FH₃¹¹⁺ as a centred triangle: a two-sided bound from Temple's inequality, with the next level bounded by Sturmians

An electron moves around these fixed nuclei, with positions (x, y, z) in bohr:
  1: charge 9 at (0, 0, 0)
  2: charge 1 at (0.28, 0, 0)
  3: charge 1 at (−0.14, 0.242, 0)
  4: charge 1 at (−0.14, −0.242, 0)
E is the ground-state energy. In atomic units, without the constant repulsion between the nuclei, H = −∇²/2 + V, where V is the sum over the nuclei of −(charge)/(distance from the nucleus). Write Δ for ∇².
A variational calculation with many Gaussians gives E ≈ −51.02 (computed). It guides the search, but the proof does not rely on it. The task is to bound E from both sides, without a basis set. Proved bounds are rounded outwards at each step, and the window comes from the printed bounds.

Let E₁ be the next level among states that are even in y and z, as the lowest one is. On these states (H − E)(H − E₁) ≥ 0, as no level lies between. For a trial state with mean ⟨H⟩ < E₁ and variance σ² = ⟨H²⟩ − ⟨H⟩², that gives
  ⟨H⟩ − σ²/(E₁ − ⟨H⟩) ≤ E ≤ ⟨H⟩ (Temple's inequality).
E₁ may be replaced by a proved lower bound that is still above ⟨H⟩, but not by a variational estimate, which is too high. So first bound E₁ from below.

Let T = (k² − ∇²)/2. By the Birman–Schwinger principle, H has as many levels below −k²/2 as −kT⁻¹V has eigenvalues above k. For one nucleus of charge Z, that operator's eigenvalues are Z/n, and its eigenfunctions are the Sturmians of shell n, which are hydrogen-like orbitals that all have the exponent k. Keep the shells n ≤ N on each nucleus, and raise its other eigenvalues to Z/(N + 1). In the inner product ⟨f|T|g⟩, that gives
  −kT⁻¹V ≤ C + F,
where the number C is the sum of Z/(N + 1) over the nuclei, and F is the sum of Z(1/n − 1/(N + 1)) times the projection on each shell that is kept. F has finite rank, so its eigenvalues are those of a small matrix of the Sturmians' overlaps. These are polynomials times exponentials, such as (1 + kR) exp(−kR) for two 1s Sturmians a distance R apart. If C plus F's second largest eigenvalue on these states is at most k, then E₁ ≥ −k²/2. Each step tries one more shell on each group of nuclei, up to N = 3, and keeps the best if it gains enough. Here are the smallest such k, rounded up, as shells are added, where N is listed for the groups of nuclei {1} and {2, 3, 4}:
  N | size of the matrix | C | k | F's two largest eigenvalues | −k²/2, rounded down
  1, 1 | 3 | 6.000 | 6.41 | 4.850, 0.408 | −21
  2, 1 | 5 | 4.500 | 6.26 | 6.366, 1.758 | −20
  1, 2 | 8 | 5.500 | 6.11 | 5.248, 0.609 | −19 (kept)
One more step, not shown, raises the bound by less than 5% of its distance from the computed E, so it is not kept. At k = 6.11, the condition was verified in interval arithmetic, which proves E₁ ≥ −19.

Terms that are alike share a coefficient, and are written as sums:
  Σ is over all the nuclei
  Σ_A is over nucleus 1
  Σ_B is over nuclei 2, 3 and 4
  Σ_K is over the pairs (1, 2), (1, 3) and (1, 4), 0.28 apart
Inside a sum, a is the electron's distance from the first nucleus and b from the second. So |∇a| = 1 and Δa = 2/a, and c = ∇a·∇b is the cosine of the angle between the directions to the two nuclei. Also r² = x² + y² + z².

Now take ψ = P, with P a combination of Slater-like functions, so that Hψ = VP − ΔP/2. The variance is the mean square of Hψ/ψ − ⟨H⟩, the deviation of the local energy. The tables of regions show where that is large, but do not steer the search. Each round scans a fixed list of functions, with exponents and constants sized from the variational calculation, skipping any that are nearly combinations of those in use. Of the candidates that do not raise ⟨H⟩ too far, it keeps the one that gives the least σ². The others shown are sampled afterwards, favouring a low σ² or ⟨H⟩ but leaving out near-ties with the one kept. These rounds are only computed, and the last state is then treated rigorously.

Using the computed E, draw an exponent at random near 0.9√(−2E), and round it. Start with equal orbitals on all the nuclei, P = Σ(exp(−9.2a)).
Then ⟨H⟩ ≈ −32.6 and σ² ≈ 2900. Temple's correction is about 2900/14 ≈ 210.

Round 1. The variance comes from these regions:
  region | probability | share of σ² | mean deviation there
  within 0.1 of nucleus 1 | 8% | 8% | −50
  within 0.1 of nucleus 2, 3 or 4 | 16% | 82% | 80
  in between | 69% | 10% | −11
  over 0.3 from every nucleus | 7% | under 0.5% | −13
Some of the candidates have these Laplacians:
  f = Σ_B(a² exp(−15a)), Δf = Σ_B((6 − 90a + 225a²) exp(−15a)).
  f = Σ_K(exp(−9.2a)/(0.5 + b)), Δf = Σ_K((−18.4/(a(0.5 + b)) + 84.64/(0.5 + b) − 2/(b(0.5 + b)²) + 18.4c/(0.5 + b)² + 2/(0.5 + b)³) exp(−9.2a)).
  f = Σ_A(exp(−9.2a)), Δf = Σ_A((84.64 − 18.4/a) exp(−9.2a)).
With the coefficients that minimize σ² for each of the 62 candidates, the results include:
  function | its coefficient | ⟨H⟩ | σ²
  Σ_B(a² exp(−15a)) | 160 | −34.947 | 785
  Σ_K(exp(−9.2a)/(0.5 + b)) | 42 | −50.933 | 9.41
  Σ_A(exp(−9.2a)) | 78 | −51.002 | 3.40
Keep Σ_A(exp(−9.2a)). Rounded, P = Σ(exp(−9.2a)) + 80 Σ_A(exp(−9.2a)).
Then ⟨H⟩ ≈ −51.00 and σ² ≈ 3.4. Temple's correction is about 3.4/32 ≈ 0.11.

Round 2. The variance comes from these regions:
  region | probability | share of σ² | mean deviation there
  within 0.1 of nucleus 1 | 27% | 52% | 0.9
  within 0.1 of nucleus 2, 3 or 4 | 3% | 12% | −2.2
  in between | 66% | 28% | −0.5
  over 0.3 from every nucleus | 4% | 8% | 2.6
Some of the candidates have these Laplacians:
  f = Σ_K((b² − a²) exp(−15b)), Δf = Σ_K((30a²/b − 90b − 225a² + 60ac + 225b²) exp(−15b)).
  f = z² exp(−15√(0.05 + r²)), Δf = (2 + 225r²z²/(0.05 + r²) + 15r²z²/((0.05 + r²)√(0.05 + r²)) − 105z²/√(0.05 + r²)) exp(−15√(0.05 + r²)).
  f = Σ_K(exp(−7.5a − 7.5b)), Δf = Σ_K((−15/a − 15/b + 112.5(1 + c)) exp(−7.5a − 7.5b)).
  f = Σ_K(exp(−9.2a)/(0.2 + b)), Δf = Σ_K((−18.4/(a(0.2 + b)) + 84.64/(0.2 + b) − 2/(b(0.2 + b)²) + 18.4c/(0.2 + b)² + 2/(0.2 + b)³) exp(−9.2a)).
  f = Σ_K(exp(−7.36a − 1.84b)), Δf = Σ_K((−14.72/a − 3.68/b + 3.3856(17 + 8c)) exp(−7.36a − 1.84b)).
  f = z² exp(−9.2√(0.02 + r²))/(0.02 + r²), Δf = (2/(0.02 + r²) − 64.4z²/((0.02 + r²)√(0.02 + r²)) − 14z²/(0.02 + r²)² + 84.64r²z²/(0.02 + r²)² + 46r²z²/((0.02 + r²)²√(0.02 + r²)) + 8r²z²/(0.02 + r²)³) exp(−9.2√(0.02 + r²)).
  f = Σ_K(ab exp(−15a − 15b)), Δf = Σ_K((2a/b + 2b/a − 30a(2 + c) − 30b(2 + c) + 2c + 450ab(1 + c)) exp(−15a − 15b)).
With the coefficients that minimize σ² for each of the 60 candidates, the results include:
  function | its coefficient | ⟨H⟩ | σ²
  Σ_K((b² − a²) exp(−15b)) | 5.3 | −50.998 | 2.39
  z² exp(−15√(0.05 + r²)) | −400 | −51.005 | 3.25
  Σ_K(exp(−7.5a − 7.5b)) | 78 | −51.016 | 1.51
  Σ_K(exp(−9.2a)/(0.2 + b)) | 1.7 | −51.010 | 3.01
  Σ_K(exp(−7.36a − 1.84b)) | 5.9 | −51.001 | 1.12
  z² exp(−9.2√(0.02 + r²))/(0.02 + r²) | no gain (meaning under about 1%)
  Σ_K(ab exp(−15a − 15b)) | 1200 | −51.011 | 0.916
Keep Σ_K(ab exp(−15a − 15b)). Rounded, P = Σ(exp(−9.2a)) + 70 Σ_A(exp(−9.2a)) + 1200 Σ_K(ab exp(−15a − 15b)).
Then ⟨H⟩ ≈ −51.011 and σ² ≈ 0.92. Temple's correction is about 0.92/32 ≈ 0.029.
One more round finds a smaller σ², but it is below the search's preset floor on σ², so that state is not kept, and the search stops.

For the last state kept, integration with interval arithmetic on boxes, with separate bounds at the nuclei and far away, gives −51.0129 ≤ ⟨H⟩ ≤ −51.0081 and σ² ≤ 0.926. Temple's correction is at most 0.926/32.0 ≤ 0.0290, which proves −51.0419 ≤ E ≤ −51.0081, a window of 0.034.